Moment hierarchy for the spin-1/2 anisotropic XY model in a field on a 1/6-depleted diamond lattice, J = (0.8, 0.6, 1), η = 0.25, h = 1.5

Spins 1/2 with Pauli matrices X, Y, Z sit on an infinite diamond lattice with 1/6 of its sites removed. Its 3D cell has five sites (A1, A2, B1, B2, C), and C(0,0,1) is C shifted by (0,0,1) cells. Each cell's eight bonds form three symmetry classes:
class 1, J₁ = 0.8: A1–C, A2–C(0,0,1) (making three-site paths)
class 2, J₂ = 0.6: A1–B2(0,1,0), A2–B1 (making dimers)
class 3, J₃ = 1: A1–B1, A1–B1(1,0,0), A2–B2, A2–B2(−1,0,0) (making chains)
H = Σ J (XᵢXⱼ + η YᵢYⱼ) − h Σ Zᵢ counts each bond once, with η = 0.25 and h = 1.5. Bound the ground-state energy per site, e.

Bounds and proved ranges are rounded outwards (lower ends down, upper ends up), and the levels in the term-by-term sum down. Gaps and percentages come from the printed numbers.

Let x₁, x₂, x₃ be the means of ⟨XX⟩ over each class, y₁, y₂, y₃ those of ⟨YY⟩ over each class and m(A), m(B), m(C) those of ⟨Z⟩ over each letter's sites. Then e = 0.32 x₁ + 0.24 x₂ + 0.8 x₃ + 0.08 y₁ + 0.06 y₂ + 0.2 y₃ − 0.6 m(A) − 0.6 m(B) − 0.3 m(C). Let each bond take the field (15/34)|J| from an A site, (15/26)|J| from a B site and 0.9375 |J| from a C site. One bond splits into blocks with ZZ = −1 and 1, with levels ±√(1² + (27/68)²), ±√(0.6² + (75/68)²) in class 1; ±√(0.75² + (18/221)²), ±√(0.45² + (135/221)²) in class 2; ±√(1.25² + (30/221)²), ±√(0.75² + (225/221)²) in class 3. Term by term, e ≥ −(2/5) × 1.2556 − (2/5) × 0.7588 − (4/5) × 1.2646 > −1.8175.

Any state bounds e from above. These repeat a unit along the given cell vectors, perhaps with commuting or disjoint gates on top, so that interval arithmetic can evaluate them on the infinite lattice.
optimized unit | repeated by | e ≤
five unentangled spins | (1,0,0) (0,1,0) (0,0,1) | −1.7908
five spins with 8 commuting gates exp(−iθSᶻSᶻ), one a bond, in local axes | (1,0,0) (0,1,0) (0,0,1) | −1.7912
one 15-site cluster | (2,0,1) (1,−1,−1) (0,1,0) | −1.7912
one 15-site cluster joined by three 4-site gates | (2,0,1) (1,−1,−1) (0,1,0) | −1.7912

The matrix ⟨P†Q⟩ over any list of operators is positive semidefinite in every state. A ground state averaged over symmetries keeps its energy, so entries can be equated under translations and 4 point operations, and many vanish or coincide by spin symmetries and time reversal. Optimizing over the remaining entries, or moments, is a semidefinite program, whose dual certificate is verified in interval arithmetic. Lists are centred on A1, B1 and C, with 1 included, and reach is the sum of an operator's sites' distances from the centre, in bonds. For example, with A1, C, B2(0,1,0), B1 as sites 0 to 3, the matrix's real part includes
P \ Q | X₀ | X₁ | X₂ | iZ₀Y₂ | iZ₀Y₃
X₀ | 1 | x₁ | x₂ | y₂ | y₃
X₁ | x₁ | 1 | ⟨X₁X₂⟩ | 0 | 0
X₂ | x₂ | ⟨X₁X₂⟩ | 1 | −⟨Z₀Z₂⟩ | 0
iZ₀Y₂ | y₂ | 0 | −⟨Z₀Z₂⟩ | 1 | ⟨Y₂Y₃⟩
iZ₀Y₃ | y₃ | 0 | 0 | ⟨Y₂Y₃⟩ | 1

rung | operators added (how many at each centre) | moments | e ≥ | relative gap to −1.7912 | seconds
1 | X, Y, Z to reach 1 (15+12+9); H's own bond strings to reach 1 (8+6+4) | 55 | −1.7990 | 0.44% | <0.1
2 | X, Y, Z to reach 2 (36+39+27) | 195 | −1.7949 | 0.21% | <0.1
3 | other Pauli strings on bonds to reach 1 (28+21+14) | 326 | −1.7936 | 0.13% | 0.1
4 | products of spins two steps apart to reach 2 (117+108+63) | 1265 | −1.7926 | 0.078% | 1
5 | three-spin products to reach 2 (162+81+27) | 1306 | −1.7924 | 0.067% | 2
6 | H's own bond strings to reach 3 (22+24+16) | 2097 | −1.7923 | 0.061% | 7
Three-spin products live on connected triples.

Starting from rung 5's −1.7924, each group of operators is either dropped or extended by one shell:
operators | e ≥ if dropped | next reach (how many) | moments | e ≥ if extended
X, Y, Z | −1.7924 | not run | – | –
H's own bond strings | −1.7924 | 3 (22+24+16) | 2097 | −1.7923
other Pauli strings on bonds | −1.7924 | not run | – | –
products of spins two steps apart | −1.7927 | not run | – | –
three-spin products | −1.7926 | not run | – | –

Rung 6 raises the −1.8175 found by hand to −1.7923, with a separate certificate that isn't printed. So −1.7923 ≤ e ≤ −1.7912. Diagonalizing 10 sites with periods (2,0,0) (1,0,1) (0,1,0) gives an uncertified −1.7916. Minimizing and maximizing a mean under rung 5 and e ≤ −1.7912 bounds it too.
symmetry-averaged mean | rung 6, uncertified | best trial state | proved range
x₁ | −0.592 | −0.598 | −0.644 to −0.535
x₂ | −0.718 | −0.727 | −0.753 to −0.677
x₃ | −0.718 | −0.727 | not run
y₁ | 0.038 | 0.022 | not run
y₂ | 0.031 | 0.003 | not run
y₃ | 0.033 | 0.005 | not run
m(A) | 0.507 | 0.490 | not run
m(B) | 0.568 | 0.554 | not run
m(C) | 0.741 | 0.736 | 0.687 to 0.792
XX on A1–A2 (2 steps) | 0.751 | not run | 0.703 to 0.792
XX on A1–A1(1,0,0) (2 steps) | 0.751 | not run | 0.703 to 0.792
XX on A1–B2 (3 steps) | −0.718 | not run | −0.754 to −0.673
XX on A1–B1(0,1,0) (3 steps) | −0.718 | not run | not run
XX on A1–A1(0,1,0) (4 steps) | 0.754 | not run | not run

At other values of h, rung 5 and a state with commuting gates, its repeating unit and angles chosen afresh for each row, give these bounds, beside some of the rung's uncertified means:
h | e ≥ | e ≤ | relative gap | m(A) | m(B) | m(C) | XX on A1–A2
0 | −1.3699 | −1.3695 | 0.029% | 0.00 | 0.00 | 0.00 | 0.99
0.5 | −1.4174 | −1.4165 | 0.064% | 0.14 | 0.19 | 0.30 | 0.97
1 | −1.5586 | −1.5570 | 0.10% | 0.30 | 0.37 | 0.55 | 0.91
2 | −2.1397 | −2.1234 | 0.77% | 0.78 | 0.80 | 0.90 | 0.41
2.5 | −2.5842 | −2.5663 | 0.70% | 0.93 | 0.94 | 0.97 | 0.13
3.5 | −3.5522 | −3.5477 | 0.13% | 0.98 | 0.98 | 0.99 | 0.03